Concavity between exact solutions for a hindered plane rotor

(a) A plane rotor has H = −d²/dθ² + V with V = −1/2 − (7/2) cos θ − (1/2) cos 2θ, on 2π-periodic functions and in units of its rotational constant. E₀ is its lowest energy. Enclose E₀ using nearby potentials whose lowest states are known in closed form.
(b) As in (a), with V = −9/2 − (21/2) cos θ − (9/2) cos 2θ.

Bounds, including those on roots, are rounded outwards (lower ones down, upper ones up). Gaps and percentages come from the rounded numbers as printed.

(a) The ground state has no node, so work among states even in θ. With c = cos θ ∈ [−1, 1], V = −c² − 7c/2.

Let λ be the coefficient of c in V, here −7/2. The lowest level E(λ) is a minimum of linear functions, so it is concave. With φ = e^c,
  Hφ = [(λ + 1)c − 1]φ
  H(cφ) = [(λ + 3)c² − 2]φ
  H(c²φ) = [(λ + 5)c³ + 3c² − 4c − 2]φ
  H(c³φ) = [(λ + 7)c⁴ + 8c³ − 6c² − 6c]φ
At λ = −2N − 1, H keeps polynomials of degree N in c, times φ. The N + 1 eigenfunctions so found have at most N nodes in 0 < θ < π, so they are the lowest.

N = 0, λ = −1: E = −1.

N = 1, λ = −3: the matrix [[−1, −2], [−2, 0]] has the characteristic polynomial E² + E − 4, with lowest root −1/2 − √17/2, between −2.5616 and −2.5615.

N = 2, λ = −5: the matrix [[−1, −2, −2], [−4, 0, −4], [0, −2, 3]] has the characteristic polynomial E³ − 2E² − 19E + 32, with lowest root between −4.2474 and −4.2473.

N = 3, λ = −7: the matrix [[−1, −2, −2, 0], [−6, 0, −4, −6], [0, −4, 3, −6], [0, 0, −2, 8]] has the characteristic polynomial E⁴ − 10E³ − 27E² + 352E − 352, with lowest root between −5.9842 and −5.9841.

The chord from N = 1 to 2 lies under the curve, so E₀ ≥ (3/4)(−2.5616) + (1/4)(−4.2474) ≥ −2.9831. The chord from N = 3 to 2, continued, lies over it: E₀ ≤ (7/4)(−4.2473) − (3/4)(−5.9842) ≤ −2.9446. The chord from N = 0 to 1, continued, lies over it: E₀ ≤ (5/4)(−2.5615) − (1/4)(−1) ≤ −2.9518.

A rough trial state does no better. Take ψ = 1 + 3c + 2c², so that ψ′ = (−4c − 3) sin θ. Averaging over the normalized measure, ⟨cⁿ⁺²⟩/⟨cⁿ⟩ = (n + 1)/(n + 2) and odd moments vanish, so ⟨c²⟩ = 1/2, ⟨c⁴⟩ = 3/8 and ⟨c⁶⟩ = 5/16. Then
  norm = ⟨4c⁴ + 12c³ + 13c² + 6c + 1⟩ = 3/2 + 13/2 + 1 = 9
  kinetic = ⟨−16c⁴ − 24c³ + 7c² + 24c + 9⟩ = −6 + 7/2 + 9 = 13/2
  potential = ⟨−4c⁶ − 26c⁵ − 55c⁴ − 103c³/2 − 22c² − 7c/2⟩ = −5/4 − 165/8 − 11 = −263/8
and E₀ ≤ (13/2 − 263/8)/9 = −211/72 < −2.9305.

So −2.9831 ≤ E₀ ≤ −2.9518, a gap of 2.1% of the zero-point energy (1.52). Numerically (uncertified) E₀ ≈ −2.97624. On the same scale the lower bound misses it by 0.45%, and the upper bounds −2.9446, −2.9518 and −2.9305 by 2.1%, 1.6% and 3.0%.

(b) With c = cos θ ∈ [−1, 1], V = −9c² − 21c/2.

Let λ be the coefficient of c in V, here −21/2. With φ = e^(3c),
  Hφ = [(λ + 3)c − 9]φ
  H(cφ) = [(λ + 9)c² − 8c − 6]φ
  H(c²φ) = [(λ + 15)c³ − 5c² − 12c − 2]φ
  H(c³φ) = [(λ + 21)c⁴ − 18c² − 6c]φ
At λ = −6N − 3, H keeps polynomials of degree N in c, times φ.

N = 0, λ = −3: E = −9.

N = 1, λ = −9: the matrix [[−9, −6], [−6, −8]] has the characteristic polynomial E² + 17E + 36, with lowest root −17/2 − √145/2, between −14.5208 and −14.5207.

N = 2, λ = −15: the matrix [[−9, −6, −2], [−12, −8, −12], [0, −6, −5]] has the characteristic polynomial E³ + 22E² + 13E − 504, with lowest root between −20.1069 and −20.1068.

N = 3, λ = −21: the matrix [[−9, −6, −2, 0], [−18, −8, −12, −6], [0, −12, −5, −18], [0, 0, −6, 0]] has the characteristic polynomial E⁴ + 22E³ − 203E² − 2448E + 7776, with lowest root between −25.7357 and −25.7356.

The chord from N = 1 to 2 lies under the curve, so E₀ ≥ (3/4)(−14.5208) + (1/4)(−20.1069) ≥ −15.9174. The chord from N = 3 to 2, continued, lies over it: E₀ ≤ (7/4)(−20.1068) − (3/4)(−25.7357) ≤ −15.8851. The chord from N = 0 to 1, continued, lies over it: E₀ ≤ (5/4)(−14.5207) − (1/4)(−9) ≤ −15.9008.

A rough trial state does no better. Take ψ = 1 + 16c + 18c², so that ψ′ = (−36c − 16) sin θ. Averaging over the normalized measure, ⟨cⁿ⁺²⟩/⟨cⁿ⟩ = (n + 1)/(n + 2) and odd moments vanish, so ⟨c²⟩ = 1/2, ⟨c⁴⟩ = 3/8 and ⟨c⁶⟩ = 5/16. Then
  norm = ⟨324c⁴ + 576c³ + 292c² + 32c + 1⟩ = 243/2 + 146 + 1 = 537/2
  kinetic = ⟨−1296c⁴ − 1152c³ + 1040c² + 1152c + 256⟩ = −486 + 520 + 256 = 290
  potential = ⟨−2916c⁶ − 8586c⁵ − 8676c⁴ − 3354c³ − 345c² − 21c/2⟩ = −3645/4 − 6507/2 − 345/2 = −17349/4
and E₀ ≤ (290 − 17349/4)/(537/2) = −16189/1074 < −15.0735.

So −15.9174 ≤ E₀ ≤ −15.9008, a gap of 0.46% of the zero-point energy (3.59). Numerically (uncertified) E₀ ≈ −15.91236. On the same scale the lower bound misses it by 0.14%, and the upper bounds −15.8851, −15.9008 and −15.0735 by 0.76%, 0.32% and 23%.